What does it cost to align the spins of Hg²⁰⁺?

The mercury ion Hg²⁰⁺ has 60 electrons and a fixed nucleus, with H = Σᵢ(−½∇ᵢ² − 80/rᵢ) + W (continuum, nonrelativistic, atomic units), where W sums 1/rᵢⱼ over 1770 pairs. Bound the lowest energy E(S) at total spin S = 0, 4, 9, 14, 18, 22, 25, 29 and 30, and compare it with the ground state's, E₀.

Bounds, including those on the percentage cost of full polarization, are rounded outwards (lower ones down, upper ones up). Gaps and percentages come from the printed numbers.

The Hartree–Fock determinant [Kr] 4d¹⁰ 4f¹⁴ ¹S gives E₀ ≤ −18260. A multiplet of spin S or more has a component with 30 + S electrons up and 30 − S down, which fill levels separately. Without W, shell n holds n² of each at −3200/n²:

S | up, by shell | down, by shell | Σ 1/(2n²) | E(S) ≥
0 | 1 + 4 + 9 + 16 | 1 + 4 + 9 + 16 | 4 | −25600
4 | 1 + 4 + 9 + 16 + 4 | 1 + 4 + 9 + 12 | 791/200 | −25312
9 | 1 + 4 + 9 + 16 + 9 | 1 + 4 + 9 + 7 | 3119/800 | −24952
14 | 1 + 4 + 9 + 16 + 14 | 1 + 4 + 9 + 2 | 1537/400 | −24592
18 | 1 + 4 + 9 + 16 + 18 | 1 + 4 + 7 | 1687/450 | −23993
22 | 1 + 4 + 9 + 16 + 22 | 1 + 4 + 3 | 541/150 | −23083
25 | 1 + 4 + 9 + 16 + 25 | 1 + 4 | 7/2 | −22400
29 | 1 + 4 + 9 + 16 + 25 + 4 | 1 | 55/18 | −19556
30 | 1 + 4 + 9 + 16 + 25 + 5 | 0 | 185/72 | −16445

This already excludes S = 30 for the ground state. Smearing the 60 electrons to Gaussians of width s lowers their repulsion, and their difference from a screening charge (charges q shaped like exp(−r²/a²)) has a positive Coulomb energy. Dropping that square gives Onsager's inequality W ≥ Σᵢu(rᵢ) − D, with u(r) = maxₛ[Σq erf(r/√(a² + s²))/r − 1/(√(2π)s)] and D = ΣΣqq′/√(π(a² + a′²)). That leaves independent electrons, whose lowest levels we add up. In −½∇² − 80/r + u with no condition on the spin, (q, a) = (1.6, 0.018), (6.4, 0.053), (16, 0.14), (35.6, 0.37) gives D ≤ 6130.00 and, per electron, the lower bounds 1s² −2802.39, 2s² −489.05, 2p⁶ −472.88, 3s² −130.22, 3p⁶ −122.26, 3d¹⁰ −107.05, 4s² −42.45, 4p⁶ −38.88, 4d¹⁰ −32.17, 4f¹⁴ −22.95, so E₀ ≥ −12445.84 − 6130.00 ≥ −18576.

Refitting the screening for each S, and taking a determinant of that spin, brackets each excitation energy:

S | determinant | E(S) ≤ | E(S) ≥ | E(S) − E₀
0 | [Kr] 4d¹⁰ 4f¹⁴ | −18260 | −18576 | 0 to 316
4 | [Kr] 4d¹⁰ 4f¹⁰ 5s 5p³ | −18244 | −18556 | 0 to 332
9 | [Kr] 4d⁸ 4f⁷ 5s 5p³ 5d⁵ | −18184 | −18487 | 0 to 392
14 | [Ar] 3d¹⁰ 4s² 4p⁴ 4d⁵ 4f⁷ 5s 5p³ 5d⁵ 5f⁵ | −18058 | −18349 | 0 to 518
18 | [Ar] 3d⁸ 4s 4p³ 4d⁵ 4f⁷ 5s 5p³ 5d⁵ 5f⁷ 6s 6p | −17783 | −18056 | 204 to 793
22 | [Ne] 3s² 3p⁵ 3d⁵ 4s 4p³ 4d⁵ 4f⁷ 5s 5p³ 5d⁵ 5f⁷ 5g⁵ 6s | −17313 | −17564 | 696 to 1263
25 | [Ne] 3s 3p³ 3d⁵ 4s 4p³ 4d⁵ 4f⁷ 5s 5p³ 5d⁵ 5f⁷ 5g⁸ 6s | −16902 | −17134 | 1126 to 1674
29 | 1s² 2s 2p³ 3s 3p³ 3d⁵ 4s 4p³ 4d⁵ 4f⁷ 5s 5p³ 5d⁵ 5f⁷ 5g⁹ 6s 6p³ | −14840 | −15018 | 3242 to 3736
30 | 1s 2s 2p³ 3s 3p³ 3d⁵ 4s 4p³ 4d⁵ 4f⁷ 5s 5p³ 5d⁵ 5f⁷ 5g⁹ 6s 6p³ 6d | −11958 | −12106 | 6154 to 6618

Here are the certificates for four of these rows. For S = 14, (q, a) = (2.6, 0.022), (9.8, 0.074), (23.2, 0.2), (24.1, 0.61) and D ≤ 5539.89 (the unrounded sum of self-energies near 123, 518, 1074, 380 and cross terms near 372, 338, 116, 1203, 434, 983). For S = 18, (q, a) = (2.5, 0.022), (9, 0.07), (22.5, 0.2), (25.4, 0.64) and D ≤ 5201.04 (the unrounded sum of self-energies near 113, 462, 1010, 402 and cross terms near 346, 315, 112, 1078, 401, 962). For S = 25, (q, a) = (2.3, 0.021), (8.9, 0.068), (16.3, 0.21), (32.1, 0.6) and D ≤ 4623.03 (the unrounded sum of self-energies near 100, 465, 505, 685 and cross terms near 325, 200, 139, 742, 534, 929). For S = 30, (q, a) = (2.3, 0.033), (7.7, 0.1), (18.3, 0.26), (31.3, 0.64) and D ≤ 3849.00 (the unrounded sum of self-energies near 64.0, 237, 514, 611 and cross terms near 190, 181, 127, 571, 420, 936). Lower bounds on the filled levels:

subshell | S = 14 | S = 18 | S = 25 | S = 30
1s | 1↑ 1↓ −2815.45 | 1↑ 1↓ −2827.66 | 1↑ 1↓ −2854.26 | 1↑ −2940.16
2s | 1↑ 1↓ −501.88 | 1↑ 1↓ −512.71 | 1↑ 1↓ −536.05 | 1↑ −579.07
2p | 3↑ 3↓ −485.87 | 3↑ 3↓ −496.95 | 3↑ 3↓ −521.15 | 3↑ −570.69
3s | 1↑ 1↓ −142.43 | 1↑ 1↓ −149.71 | 1↑ −164.28 | 1↑ −181.57
3p | 3↑ 3↓ −134.56 | 3↑ 3↓ −142.11 | 3↑ −157.47 | 3↑ −176.60
3d | 5↑ 5↓ −119.45 | 5↑ 3↓ −127.80 | 5↑ −145.12 | 5↑ −166.80
4s | 1↑ 1↓ −51.08 | 1↑ −54.86 | 1↑ −60.32 | 1↑ −66.90
4p | 3↑ 1↓ −47.51 | 3↑ −51.35 | 3↑ −57.02 | 3↑ −64.10
4d | 5↑ −40.86 | 5↑ −44.84 | 5↑ −51.05 | 5↑ −58.64
4f | 7↑ −32.05 | 7↑ −36.26 | 7↑ −43.45 | 7↑ −50.85
5s | 1↑ −22.68 | 1↑ −24.30 | 1↑ −25.74 | 1↑ −28.19
5p | 3↑ −21.11 | 3↑ −22.71 | 3↑ −24.16 | 3↑ −26.73
5d | 5↑ −18.27 | 5↑ −19.83 | 5↑ −21.31 | 5↑ −23.89
5f | 5↑ −14.73 | 7↑ −16.21 | 7↑ −17.66 | 7↑ −19.92
5g | empty | 1↑ −12.66 | 8↑ −13.42 | 9↑ −15.00
6s | empty | 1↑ −13.38 | 1↑ −13.80 | 1↑ −14.68
6p | empty | empty | empty | 3↑ −13.96
6d | empty | empty | empty | 1↑ −12.61

So E(14) ≥ −12808.46 − 5539.89 ≥ −18349, E(18) ≥ −12854.94 − 5201.04 ≥ −18056, E(25) ≥ −12510.14 − 4623.03 ≥ −17134 and E(30) ≥ −8256.46 − 3849.00 ≥ −12106. As −18056 > −18260, every ground state of Hg²⁰⁺ has S ≤ 17. S = 14 is not excluded: its determinant is 202 above the best one, but its gap is 291. Between neighbouring rows the bounds prove E(14) < E(18), E(18) < E(22), E(22) < E(25), E(25) < E(29) and E(29) < E(30).

Each gap, split by evaluating the steps in the determinant, against its exchange energy X (uncertified):

S | gap | smearing loss | dropped square | the rest | X | gap/X
0 | 316 | 138 | 175 | 3 | 330 | 0.96
4 | 312 | 135 | 173 | 4 | 325 | 0.96
9 | 303 | 132 | 168 | 3 | 322 | 0.94
14 | 291 | 125 | 162 | 4 | 319 | 0.91
18 | 273 | 118 | 153 | 2 | 312 | 0.88
22 | 251 | 107 | 142 | 2 | 304 | 0.83
25 | 232 | 97 | 132 | 3 | 302 | 0.77
29 | 178 | 72 | 104 | 2 | 279 | 0.64
30 | 148 | 54 | 92 | 2 | 259 | 0.57

From S = 0 to 30 the antiparallel pairs, which no Fermi hole keeps apart, go from 900 to 0, and the smearing loss from 42% to 21% of X. Full polarization costs between 33.7% and 35.7% of the total binding energy.